The best shape of cluster for the Emery model on the CuO₃ chain

Spin-½ holes move on an infinite one-dimensional lattice with sites A, B, C and D in each cell. A is copper, and the rest oxygen. Each cell's bonds, with the far end's cell offset in brackets, are of three types:
  α (Cu–O): A–B, B–A(1), with t = 1
  β (Cu–O): A–C, A–D, with t = 1
  γ (O–O): B–C, B–D, B–C(1), B–D(1), with t = 0.5
Coordination numbers are 4 for A, 6 for B, and 3 for C and D.

  H = −Σ_bonds t T_ij + Σ_sites [U d_i + ε n_i],

with T_ij = Σ_σ (c†_iσ c_jσ + h.c.), n_i = n_i↑ + n_i↓ and d_i = n_i↑ n_i↓. Here U = 8, ε = 0 on A; U = 4, ε = 3 on B, C and D. There are n = 5/16 holes per site, or 5/4 per cell, and e is the ground-state energy per site.

Which of these clusters of seven sites gives the highest lower bound on e? Sites are named by position, so B1 is site B of cell 1.
  (a) A0 B0 C0 B1 C1 B2 C2
  (b) A0 B0 C0 D0 B1 C1 A2
  (c) B0 C0 A1 B1 A2 B2 C2
  (d) A0 B0 C0 A1 B1 C1 C2
  (e) B0 A1 B1 C1 D1 B2 C2
  (f) B0 C0 D0 A1 B1 C1 D1
  (g) A0 B0 C0 D0 A1 B1 C1
  (h) A0 B0 C0 D0 A1 C1 D1
  (i) A0 B0 C0 A1 B1 C1 D1

Bounds are rounded outwards (lower ones down, upper ones up). Gaps come from the printed numbers.

Averaging a ground state over the lattice's symmetries keeps its energy and gives equivalent terms equal means. The equivalent sites are C ~ D. So if a cluster operator h has the same total coefficient, for each type of term, as one cell of H − μ Σ n_i, then 4e − 1.25μ = ⟨h⟩, which is at least the lowest level λ of h over all sectors of particle number and Sᶻ. Each bound has its own best μ, and a cluster's means refer to a mixture of the lowest states of h with the right density. A cell has two α bonds, two β bonds and four γ bonds, so with the sites numbered as listed, equal weights are:
cluster | bonds | shape | weight of a bond (α, β, γ) | of a site (A, B, C)
(a) | α 12, β 13, γ 23 25 45 47 67 | triangle, four dangling sites | 2, 2, 4/5 | 1, 1/3, 2/3
(b) | α 12 57, β 13 14, γ 23 24 26 56 | two triangles, three dangling sites | 1, 1, 1 | 1/2, 1/2, 2/3
(c) | α 13 34 45 56, β 57, γ 12 47 67 | two triangles, three dangling sites | 1/2, 2, 4/3 | 1/2, 1/3, 1
(d) | α 12 24 45, β 13 46, γ 23 26 56 57 | three triangles, one dangling site | 2/3, 1, 1 | 1/2, 1/2, 2/3
(e) | α 12 23, β 24 25, γ 14 15 34 35 37 67 | four triangles, two dangling sites | 1, 1, 2/3 | 1, 1/3, 2/3
(f) | α 14 45, β 46 47, γ 12 13 16 17 56 57 | four triangles, two dangling sites | 1, 1, 2/3 | 1, 1/2, 1/2
(g) | α 12 25 56, β 13 14 57, γ 23 24 27 67 | four triangles | 2/3, 2/3, 1 | 1/2, 1/2, 2/3
(h) | α 12 25, β 13 14 56 57, γ 23 24 26 27 | four triangles | 1, 1/2, 1 | 1/2, 1, 1/2
(i) | α 12 24 45, β 13 46 47, γ 23 26 27 56 57 | five triangles | 2/3, 2/3, 4/5 | 1/2, 1/2, 2/3

Upper bounds come from trial states. Uncorrelated sites, filled at random so as to minimize just the on-site terms, have energy 0.1875. A Hartree–Fock state (local spins up to 0.34, a net spin of 0.09 per site) gives e ≤ −0.2453. Matrix-product states of bond dimension 16, 40 and 100 give e ≤ −0.3014, −0.3033 and −0.3037. A gap is the distance from a lower bound to −0.3037, relative to the energy 0.1875 + 0.3037 = 0.4912 gained over the uncorrelated sites.

Each bound is at its best μ. N lists the particle numbers in one optimal mixture, with uncertified probabilities.
cluster | equal weights | optimized weights | gap | N | seconds
(a) | −0.7751 | −0.4383 | 27% | 1 (0.114), 2 (0.861), 3 (0.013), 4 (0.010), others (0.002) | 3
(b) | −0.4712 | −0.4019 | 20% | 2 (0.62), 3 (0.38) | 0.7
(c) | −0.5249 | −0.3843 | 16% | 2 (0.56), 3 (0.44) | 1
(d) | −0.4363 | −0.3764 | 15% | 2 (0.64), 3 (0.36) | 1
(e) | −0.5243 | −0.3865 | 17% | 1 (0.033), 2 (0.955), 3 (0.012) | 1
(f) | −0.4830 | −0.3858 | 17% | 1 (0.19), 2 (0.81) | 0.9
(g) | −0.3868 | −0.3608 | 12% | 2 (0.63), 3 (0.37) | 1
(h) | −0.3702 | −0.3702 | 14% | 2 (0.84), 3 (0.16) | 0.7
(i) | −0.3816 | −0.3538 | 10% | 2 (0.63), 3 (0.37) | 1

Cluster (i) is best after optimization, while with equal weights (h) is best. Reweighting helps (a) most, by 0.3368.

The weights of (a), at μ = 0.01, round to
  h = −2 T_12 − 2 T_13 + 0.61 T_23 − 1.98 T_25 − 0.63 T_45 + 8 d_1 + 4.46 d_2 − 0.46 d_4 + 0.54 d_3 + 7.46 d_5 + 2.59 n_2 + 0.4 n_4 + 2.68 n_3 + 3.3 n_5 − 0.01 n_1.
With 0, 1, 2, … holes the lowest levels are about 0.00, −1.767, −1.767, −1.767, −1.767, −1.767, −1.764, −1.761, −1.28, 0.54, 3.00, 8.00, 15.63, 26.01, 37.92. The proved minimum gives e ≥ [−1.7674 + 0.01 × 1.25]/4 ≥ −0.4388. A separate certificate, not shown, has less rounded coefficients, and its own minimum over all particle numbers gives −0.4383.

The weights of (g), at μ = 0.6, round to
  h = −0.73 T_12 − 0.85 T_25 − 0.42 T_56 − 1.11(T_13 + T_14)/2 − 0.89 T_57 − 0.92(T_23 + T_24)/2 − 0.75 T_27 − 0.33 T_67 + 3.36 d_1 + 4.64 d_5 + 3.28 d_2 + 0.72 d_6 + 4.03(d_3 + d_4)/2 + 3.97 d_7 + 2.05 n_2 + 0.35 n_6 + 2.26(n_3 + n_4)/2 + 2.54 n_7 − 0.26 n_1 − 0.34 n_5.
The levels are about 0.00, −1.29, −2.195, −2.190, −1.92, −0.74, 0.60, 2.13, 4.62, 7.88, 11.66, 15.54, 20.25, 26.20, 33.20. The proved minimum gives e ≥ [−2.1949 + 0.6 × 1.25]/4 ≥ −0.3613. A separate certificate with less rounded coefficients gives −0.3608.

For (i), at μ = 0.57, h is the sum over rows of the coefficient times the average of the operators.
operators | equal share | mean at equal shares (uncertified) | optimized coefficient, rounded
T_ij on α bonds, total −2:
  T_12 | 1/3 | 0.73 | −0.69
  T_24 | 1/3 | 0.83 | −0.83
  T_45 | 1/3 | 0.70 | −0.48
T_ij on β bonds, total −2:
  T_13 | 1/3 | 0.50 | −0.21
  T_46, T_47 | 2/3 | 0.62 | −1.79
T_ij on γ bonds, total −2:
  T_23 | 1/5 | 0.31 | −0.52
  T_26, T_27 | 2/5 | 0.41 | −1.14
  T_56, T_57 | 2/5 | 0.34 | −0.34
d_i on A, total 8:
  d_1 | 1/2 | 0.01 | 1.5
  d_4 | 1/2 | 0.05 | 6.5
d_i on B, total 4:
  d_2 | 1/2 | 0.02 | 3.22
  d_5 | 1/2 | 0.005 | 0.78
d_i on C and D, total 8:
  d_3 | 1/3 | 0.0005 | 1.04
  d_6, d_7 | 2/3 | 0.003 | 6.96
n_i on B, total 2.43:
  n_2 | 1/2 | 0.34 | 2.06
  n_5 | 1/2 | 0.20 | 0.37
n_i on C and D, total 4.86:
  n_3 | 1/3 | 0.10 | 0.66
  n_6, n_7 | 2/3 | 0.15 | 4.2
n_i on A, total −0.57:
  n_1 | 1/2 | 0.70 | −0.2
  n_4 | 1/2 | 0.74 | −0.37
The levels are about 0.00, −1.46, −2.126, −2.129, −1.83, −0.81, 0.38, 1.83, 3.58, 6.00, 9.35, 14.18, 20.04, 26.26, 33.44. The proved minimum gives e ≥ [−2.1295 + 0.57 × 1.25]/4 ≥ −0.3543. A separate certificate with less rounded coefficients gives −0.3538. Equal weights let ⟨n_2⟩ exceed ⟨n_5⟩ by 0.14, and the optimum brings both to about 0.28.

The gap 0.0501 of (i) splits among the terms of H by the difference of their uncertified means:
term | coefficient per site | mean in the bound | in the best trial state | part of the gap
T_ij on α bonds | −0.5 | 0.7221 | 0.6407 | 0.0407
T_ij on β bonds | −0.5 | 0.5632 | 0.5589 | 0.0022
T_ij on γ bonds | −0.5 | 0.3502 | 0.2997 | 0.0253
d_i on A | 2 | 0.0233 | 0.0245 | 0.0024
d_i on B | 1 | 0.0104 | 0.0088 | −0.0016
d_i on C and D | 2 | 0.0018 | 0.0017 | −0.0002
n_i on B | 0.75 | 0.2797 | 0.2613 | −0.0138
n_i on C and D | 1.5 | 0.1291 | 0.1258 | −0.0050
These approximate parts add up to 0.0500.

Two shapes can share H, each adding its own λ. Pairing (i) with (a), (b), (c), (d), (e), (f), (g) or (h) gains nothing at this precision.

Result: −0.3538 ≤ e ≤ −0.3037, a gap of 10%. The lower bound comes from the separate certificate for cluster (i). The best mean-field energy found, −0.2453, is too high by 0.0584 to 0.1085.

With U set to zero, the optimized bounds become (a) −0.5521, (b) −0.5375, (c) −0.5090, (d) −0.5115, (e) −0.5521, (f) −0.5521, (g) −0.5051, (h) −0.5146 and (i) −0.5038, so the lead is unchanged.